The monomer–dimer gas on a three-dimensional net with coordination 4 and 6

The infinite net has sites A, B and C in each cell (r₁,r₂,r₃). The bonds are A–A(0,1,0), A–B, A–C(−1,0,0), B–B(0,1,0), B–B(0,0,1), B–C, C–C(0,1,0) and their translates, where a bare letter means cell 0. Dimers cover bonds, no two sharing a site, with activity z = 1. Bound the pressure p = lim (ln Z)/N per site.

Bounds are rounded outwards (lower ones down, upper ones up). Gaps and percentages come from the printed numbers.

By Heilmann–Lieb the matching polynomial's roots are real, with squares x ≤ 4(6 − 1) = 20. So p is the mean of g(x) = ½ ln(1 + x), whose derivatives alternate in sign. By Godsil, ⟨xᵏ⟩ counts closed walks of length 2k on the tree of self-avoiding paths.

From A or C, the paths of 1, 2, … steps number 4, 14, 56, 220, 858, and the closed walks of 2, 4, … steps 4, 4² + 3×3 + 5 = 30, 4³ + 2×4×14 + 3×3² + 5² + 56 = 284, then 3080 and 36602.
From B, the paths of 1, 2, … steps number 6, 26, 102, 374, 1378, and the closed walks of 2, 4, … steps 6, 6² + 2×3 + 4×5 = 62, 6³ + 2×6×26 + 2×3² + 4×5² + 102 = 748, then 9722 and 132080.
With four rings of 4 bonds per cell, the mean first departs from that on the tree of all non-reversing paths at k = 4: 15914/3 − 8×4/3 = 5294.

For k = 0, 1, …, the moments mₖ = ⟨xᵏ⟩ begin 1, 14/3, 122/3, 1316/3, 5294, 68428, 2776340/3, 12916120. The means of (20 − x)xᵏ begin 46/3, 158/3, 1124/3, 10438/3, 37452, 1329340/3.

A Gauss, Radau or Lobatto rule replaces the spectrum by a few weighted nodes with the same moments up to order K, fixing none, one or both ends of x's range as nodes. The others are the roots of a polynomial that is orthogonal under the weight which vanishes at those ends. The rule integrates a Hermite interpolant of g, whose remainder has one sign, so rules with a node at 0 give lower bounds and the others upper bounds.
K = 1: Lobatto gives (23/30) g(0) + (7/30) g(20), so p ≥ 0.355.
   Gauss gives g(14/3), so p ≤ 0.868.
K = 2: Radau gives (85/183) g(0) + (98/183) g(61/7), so p ≥ 0.608.
   Radau gives 0.92563 g(79/23) + (85/1143) g(20) ≈ 0.6894 + 0.1132, so p ≤ 0.803.
K = 3: Lobatto gives 0.3965 g(0) + 0.5745 g(562/79) + (59/2036) g(20) ≈ 0 + 0.601 + 0.044, so p ≥ 0.645.
   Gauss, from the roots of 17x² − 224x + 354, gives 0.7022 g(1.836) + 0.2978 g(11.34) ≈ 0.3660 + 0.3742, so p ≤ 0.741.
K = 4: Radau, from the roots of 885x² − 15449x + 51437, gives 0.2981 g(0) + 0.5227 g(4.478) + 0.1792 g(12.98) ≈ 0 + 0.4445 + 0.2363, so p ≥ 0.680.
   Radau, from the roots of 6685x² − 75639x + 96457, gives 0.6329 g(1.465) + 0.3549 g(9.850) + 0.01219 g(20) ≈ 0.2855 + 0.4231 + 0.0186, so p ≤ 0.728.
K = 5: Lobatto, from the roots of 96457x² − 1504984x + 4334075, gives 0.2692 g(0) + 0.5004 g(3.810) + 0.2252 g(11.79) + 0.005210 g(20) ≈ 0 + 0.3930 + 0.2870 + 0.0079, so p ≥ 0.687.
   Gauss, from the roots of 45995x³ − 995310x² + 5208403x − 4006414, gives 0.5026 g(0.9261) + 0.3795 g(6.723) + 0.1179 g(13.99) ≈ 0.165 + 0.388 + 0.160, so p ≤ 0.713.

Gaps are relative to the last row's midpoint, p ≈ 0.702, and some odd K are skipped.
K | p ≥ | p ≤ | gap/p
6 | 0.696 | 0.710 | 2.0%
7 | 0.6983 | 0.7052 | 0.98%
8 | 0.7005 | 0.7044 | 0.56%
10 | 0.7017 | 0.7029 | 0.17%
12 | 0.70210 | 0.70247 | 0.053%
13 | 0.70214 | 0.70236 | 0.031%
These rules and 13 exact moments took 3 s. The Mayer series begins 7/3 − 61/6 + 658/9 − 2647/4 ≈ −596.5, with growing terms. At K = 8, knowing only x ≤ 40 gives p ≤ 0.7048, and having no ceiling p ≤ 0.7052, which multiply the gap by 1.1 and 1.2.

The covered share of the sites is ρ = ⟨zx/(1 + zx)⟩. Its derivatives in x alternate too, and the rules without the top node are Padé approximants. These are the first few.
ρ ≤ 14z/(3 + 14z) ≤ 0.8236
ρ ≥ 98z/(21 + 183z) ≥ 0.4803
ρ ≤ (238z + 1062z²)/(51 + 672z + 1062z²) ≤ 0.7283
ρ ≥ (12390z + 108316z²)/(2655 + 46347z + 154311z²) ≥ 0.5936
ρ ≤ (643930z + 8322950z² + 12019242z³)/(137985 + 2985930z + 15625209z² + 12019242z³) ≤ 0.6821
K = 13 gives 0.6510 ≤ ρ ≤ 0.6525. The Bethe approximation, which ignores rings, gives p ≈ 0.70120, and that lies 0.13% of p below the lower bound.